Cutting the cation of circumanthracene into fragments: lower bounds in the Hubbard model

The neutral parent is C₄₀H₁₆, with the SMILES c1cc2ccc3cc4cc5ccc6ccc7ccc8cc9cc%10ccc1c1c2c3c2c4c3c5c6c7c8c3c9c2c%101. Its 40 carbons, numbered in that order, have one π orbital each, and the 52 bonds are 1–2–…–40, 1–26, 3–28, 6–29, 8–31, 10–33, 13–34, 16–35, 19–36, 21–38, 23–40, 27–40, 30–39 and 32–37. The Hamiltonian is H = −t Σ hᵢⱼ + U Σ nᵢ↑nᵢ↓, where hᵢⱼ = Σσ (c†ᵢσ cⱼσ + h.c.) hops along a bond. Here t = 1 and U = 12, so energies are in units of t.

We bound E₀, the lowest energy of this finite lattice model with 39 π electrons, using interacting pieces of at most six atoms.

Bounds are rounded outwards (lower ones down, upper ones up). Gaps and percentages come from the printed numbers.

From above, the best determinant found gives −9.688 and a matrix-product state of bond dimension 300 gives E₀ ≤ −12.806, with a hopping energy of −22.5. For a lower bound, put xᵢ = nᵢ − 1 and qᵢ = xᵢ²/2. Since Σxᵢ = −1, the on-site terms equal 12Σqᵢ − 6, and any multiple μ(Σxᵢ + 1) can be subtracted. If H is cut into pieces, E₀ is at least the sum of their lowest eigenvalues, each taken over all electron numbers N and spins S (Anderson's bound).

Start with the stars (an atom and its neighbours). Each term is shared equally among those of the 40 pieces that contain it. Here μ = −4.2, which leaves a constant of −1.8. Like pieces share a row.

piece | how many | N, S | energy ≥
−0.5(h₁₂ + h₂₃) + 4(q₁ + q₂) + 3q₃ + 1.4(x₁ + x₂) + 1.05x₃ | 12 | 3, 1/2 | −0.380
−0.5(h₁,₂₆ + h₂₅,₂₆ + h₂₆,₂₇) + 4(q₁ + q₂₅) + 3(q₂₆ + q₂₇) + 1.4(x₁ + x₂₅) + 1.05(x₂₆ + x₂₇) | 10 | 3, 1/2 | −0.586
−0.5(h₃,₂₈ + h₂₇,₂₈ + h₂₈,₂₉) + 3(q₃ + q₂₇ + q₂₈ + q₂₉) + 1.05(x₃ + x₂₇ + x₂₈ + x₂₉) | 14 | 3, 1/2 | −0.649
−0.5(h₆₇ + h₇₈) + 3(q₆ + q₈) + 4q₇ + 1.05(x₆ + x₈) + 1.4x₇ | 4 | 3, 1/2 | −0.403

So E₀ ≥ −1.8 − 12×0.380 − 10×0.586 − 14×0.649 − 4×0.403 = −22.918. The pieces' ground states disagree: ⟨h₁,₂₆⟩ is 0.74 in {1, 25, 26, 27} but 0.80 in {1, 2, 26} (the symmetry-averaged trial state has 0.40), and ⟨q₆⟩ is 0.027 in {6, 7, 8} but 0.216 in {5, 6, 7, 29} (the trial state has 0.034). Moving a little of a term to the piece where it contributes the higher energy raises the sum.

The next table tunes the shares, then adds a free-electron piece that spans the whole graph (its minimum is −Σ|one-electron levels|), and then lets overlapping pieces trade terms Sᵢ·Sⱼ, xᵢxⱼ and longer hops that cancel in the sum. Each entry has its own tuned μ.

pieces | how many | atoms in each | equal | tuned | free piece | trades | gap/hopping energy | seconds
bonds | 52 | 2 | −40.29 | −40.24 | −38.02 | −38.02 | 112% | 4.7
stars | 40 | 3–4 | −22.11 | −18.45 | −18.45 | −18.36 | 25% | 7.6
connected triples | 88 | 3 | −25.82 | −23.19 | −23.19 | −23.14 | 46% | 17
hexagons | 13 | 6 | −18.44 | −18.27 | −18.27 | −18.22 | 24% | 36
connected sets of four | 174 | 4 | −24.41 | −18.13 | −18.13 | −17.88 | 23% | 120
bonds with all their neighbours | 52 | 4–6 | −20.87 | −16.98 | −16.98 | −16.72 | 17% | 140

For the bonds with all their neighbours, the three steps remove 48%, 0% and 3% of the equal shares' gap. The connected sets of four end above the hexagons, although the latter have up to six atoms.

Here is a whole certificate on the hexagons, with the shares from the column “tuned” rounded. Here μ = −4.1, which leaves a constant of −1.9. Copies are images under the symmetries of H. A piece's slack is its mean in the symmetry-averaged trial state less its bound.

piece | copies | N, S | energy ≥ | slack
−(h₁₂ + h₁,₂₆ + h₂₃) − 0.5(h₃,₂₈ + h₂₆,₂₇) − 0.3h₂₇,₂₈ + 12(q₁ + q₂) + 6(q₃ + q₂₆) + 3.1(q₂₇ + q₂₈) + 4.1(x₁ + x₂) + 2(x₃ + x₂₆) + 1.1(x₂₇ + x₂₈) | 2 | 5, 1/2 | −1.309 | 0.378
−(h₃₄ + h₄₅ + h₅₆) − 0.5(h₃,₂₈ + h₆,₂₉) − 0.4h₂₈,₂₉ + 6q₃ + 12(q₄ + q₅) + 6.2q₆ + 3.3q₂₈ + 3.4q₂₉ + 2.1x₃ + 4.1(x₄ + x₅) + 2.2x₆ + 1.2(x₂₈ + x₂₉) | 4 | 5, 1/2 | −1.370 | 0.439
−(h₆₇ + h₇₈) − 0.5(h₆,₂₉ + h₈,₃₁) − 0.4(h₂₉,₃₀ + h₃₀,₃₁) + 5.8q₆ + 12q₇ + 6q₈ + 3.5q₂₉ + 3.7(q₃₀ + q₃₁) + 1.9x₆ + 4.1x₇ + 2.05x₈ + 1.2x₂₉ + 1.3(x₃₀ + x₃₁) | 4 | 5, 1/2 | −1.206 | 0.411
−0.7h₂₇,₂₈ − 0.6(h₂₇,₄₀ + h₂₈,₂₉ + h₂₉,₃₀ + h₃₉,₄₀) − 0.5h₃₀,₃₉ + 5.6(q₂₇ + q₂₈) + 5.1(q₂₉ + q₄₀) + 4.2(q₃₀ + q₃₉) + 1.8(x₂₇ + x₂₈) + 1.7(x₂₉ + x₄₀) + 1.4(x₃₀ + x₃₉) | 2 | 6, 0 | −1.207 | 0.510
−0.6(h₃₀,₃₁ + h₃₁,₃₂ + h₃₇,₃₈ + h₃₈,₃₉) − 0.5(h₃₀,₃₉ + h₃₂,₃₇) + 4.1(q₃₀ + q₃₂ + q₃₇ + q₃₉) + 4.6(q₃₁ + q₃₈) + 1.4(x₃₀ + x₃₂ + x₃₇ + x₃₉) + 1.5(x₃₁ + x₃₈) | 1 | 5, 1/2 | −1.293 | 0.548

So E₀ ≥ −1.9 − 2×1.309 − 4×1.370 − 4×1.206 − 2×1.207 − 1.293 = −18.529. The slacks of all copies add up to 5.724, which is this certificate's gap up to rounding, and 31% of that lies in the piece on {3, 4, 5, 6, 28, 29} and its images. The best entry in the table of all the cuts gives −16.72 ≤ E₀ ≤ −12.806.